Blume–Capel model on the lattice of coupled ladders, with J₁, J₁′, J₂, h and D

The infinite lattice of coupled ladders has sites (0,0), (3,0), repeated with periods (0,3) and (7,0), with metric R² = x² + y². Each site has a spin S = 0 or ±1, and H = Σ J SᵢSⱼ + Σ D Sᵢ² − Σ h Sᵢ, counting each pair once, with couplings labelled by symmetry class.

class | R² | example | pairs per site
1 | 9 | (0,0) to (0,3) | 1
1′ | 9 | (0,0) to (3,0) | 1/2
2 | 16 | (−4,0) to (0,0) | 1/2

Bound the ground-state energy per site, E₀, for (J₁, J₁′, J₂, h, D) = (12, 3, −2, 26, 6), (6, −2, 1, 2, 3) and (6, −2, −3, 2, 1).

With spatial averages M = ⟨S⟩, Q = ⟨S²⟩ and C = ⟨SᵢSⱼ⟩, the energy per site is E = J₁C₁ + (1/2)J₁′C₁′ + (1/2)J₂C₂ − hM + DQ. An inequality that holds in every state of a small cluster can be averaged over all the cluster's symmetry images. That makes it a linear constraint on these moments in any configuration, periodic or not. Below, a, b, c, … are the values on a cluster's sites, in order, and brackets give the classes of their pairs. Each step adds a constraint that the last optimum violates, and minimizes E again. The steps were picked from a wider search, with the final certificate known.

For (12, 3, −2, 26, 6), E = −26M + 6Q + 12C₁ + (3/2)C₁′ − C₂. Term by term, E ≥ −81/2 at the moments (M, Q, C₁, C₁′, C₂) = (1, 0, −1, −1, 1).
On the site a (0,0), the integer N = a has ⟨N⟩ = M and ⟨N²⟩ = Q, so N(N−1) ≥ 0 gives L₁ = −M + Q ≥ 0. It was −1 at the last optimum; now linear programming gives E ≥ −69/2 at (1, 1, −1, −1, 1).
On (0,0), (0,3) [in class 1], (a+b−1)(a+b−2) ≥ 0 gives L₂ = 1 − 3M + Q + C₁ ≥ 0. It was −2; now E ≥ −103/6 at (1/3, 1, −1, −1, 1).
On the sites of L₂, (a+b)(a+b−1) ≥ 0 gives L₃ = −M + Q + C₁ ≥ 0. It was −1/3; now E ≥ −31/2 at (1/2, 1, −1/2, −1, 1).
On (0,0), (3,0) [in class 1′], (a+b)(a+b−1) ≥ 0 gives L₄ = −M + Q + C₁′ ≥ 0. It was −1/2; now E ≥ −59/4 at (1/2, 1, −1/2, −1/2, 1).
On the sites of L₂, −a − b + ab ≥ −1 in all 3² states, so L₅ = 1 − 2M + C₁ ≥ 0. It was −1/2; now E ≥ −11 at (1/2, 1/2, 0, 0, 1).
On (−4,0), (0,0) [in class 2], (b−a)(b−a−1) ≥ 0 gives L₆ = Q − C₂ ≥ 0. It was −1/2; now E ≥ −21/2 at (1/2, 1/2, 0, 0, 1/2).
The certificate is E + 21/2 = 2L₁ + (3/2)L₃ + (3/2)L₄ + (21/2)L₅ + L₆, in which no term is negative. From above, a search of periodic cells suggests S = +1 where x + y ≡ 0 mod 2; otherwise S = 0 (4-site cell). Per cell SᵢSⱼ sums to 0 over 4, 0 over 2 and 1 over 2 pairs, which matches the optimum, so E₀ = −21/2.
Relative to the ordering energy (a uniformly random configuration’s energy minus this one’s), 4 + 21/2 = 29/2, the gap went 207%, 166%, 46%, 34%, 29%, 3.4%, 0, and dropping one constraint reopens it to 10% (L₃), 10% (L₄), 29% (L₅) or 3.4% (L₆). Dropping just L₁ costs nothing. For general couplings the multipliers are (J₂ + 2h + 2D − 4J₁ − 2J₁′)/4 on L₁, (4J₁ + J₂ − 2h + 2D)/4 on L₃, J₁′/2 on L₄, (2h − J₂ − 2D)/4 on L₅ and −J₂/2 on L₆. Varying J₂ alone, the proof holds for −8 ≤ J₂ ≤ 0. Above 0 the structure is beaten by S = +1 where 2x + 7y ≡ 0, 13 mod 14; otherwise S = 0 (4-site cell), with moments (1/2, 1/2, 0, 0, 0).

For (6, −2, 1, 2, 3), E = −2M + 3Q + 6C₁ − C₁′ + (1/2)C₂. With L₁ to L₆, E ≥ −11/2 at (−1, 0, −1, 1, −1).
On the sites of L₄, (a−b)(a−b−1) ≥ 0 gives L₇ = Q − C₁′ ≥ 0. It was −1; now E ≥ −9/2 at (0, 1, −1, 1, −1).
The certificate is E + 9/2 = 2L₃ + L₇ + 4(1 + C₁) + (1/2)(1 + C₂). Take S = −1 where x + 7y ≡ 0, 3 mod 14; otherwise S = +1 (4-site cell). Per cell SᵢSⱼ sums to −4 over 4, 2 over 2 and −2 over 2 pairs, which matches the optimum, so E₀ = −9/2.
Relative to the ordering energy, 2 + 9/2 = 13/2, the gap went 15%, 0, and dropping one constraint reopens it to 31% (L₃) or 15% (L₇). The simpler choice of S = +1 everywhere has moments (1, 1, 1, 1, 1), so the certificate's nonzero terms are L₃ = 1, 1 + C₁ = 2 and 1 + C₂ = 2, and it lies 2·1 + 4·2 + (1/2)·2 = 11 above the lower bound.

For (6, −2, −3, 2, 1), E = −2M + Q + 6C₁ − C₁′ − (3/2)C₂. With L₁ to L₇, E ≥ −15/2 at (0, 1, −1, 1, 1).
The certificate is E + 15/2 = 2L₃ + (1 − Q) + 4(1 + C₁) + (1 − C₁′) + (3/2)(1 − C₂). Take S = −1 where y ≡ 0 mod 2; otherwise S = +1 (4-site cell). Per cell SᵢSⱼ sums to −4 over 4, 2 over 2 and 2 over 2 pairs, which matches the optimum, so E₀ = −15/2.
As M = −L₃ − (1 − Q) + (1 + C₁), any configuration within ε of E₀ has −ε ≤ M ≤ (1/4)ε.

The searches whose results were kept took 0.2 s.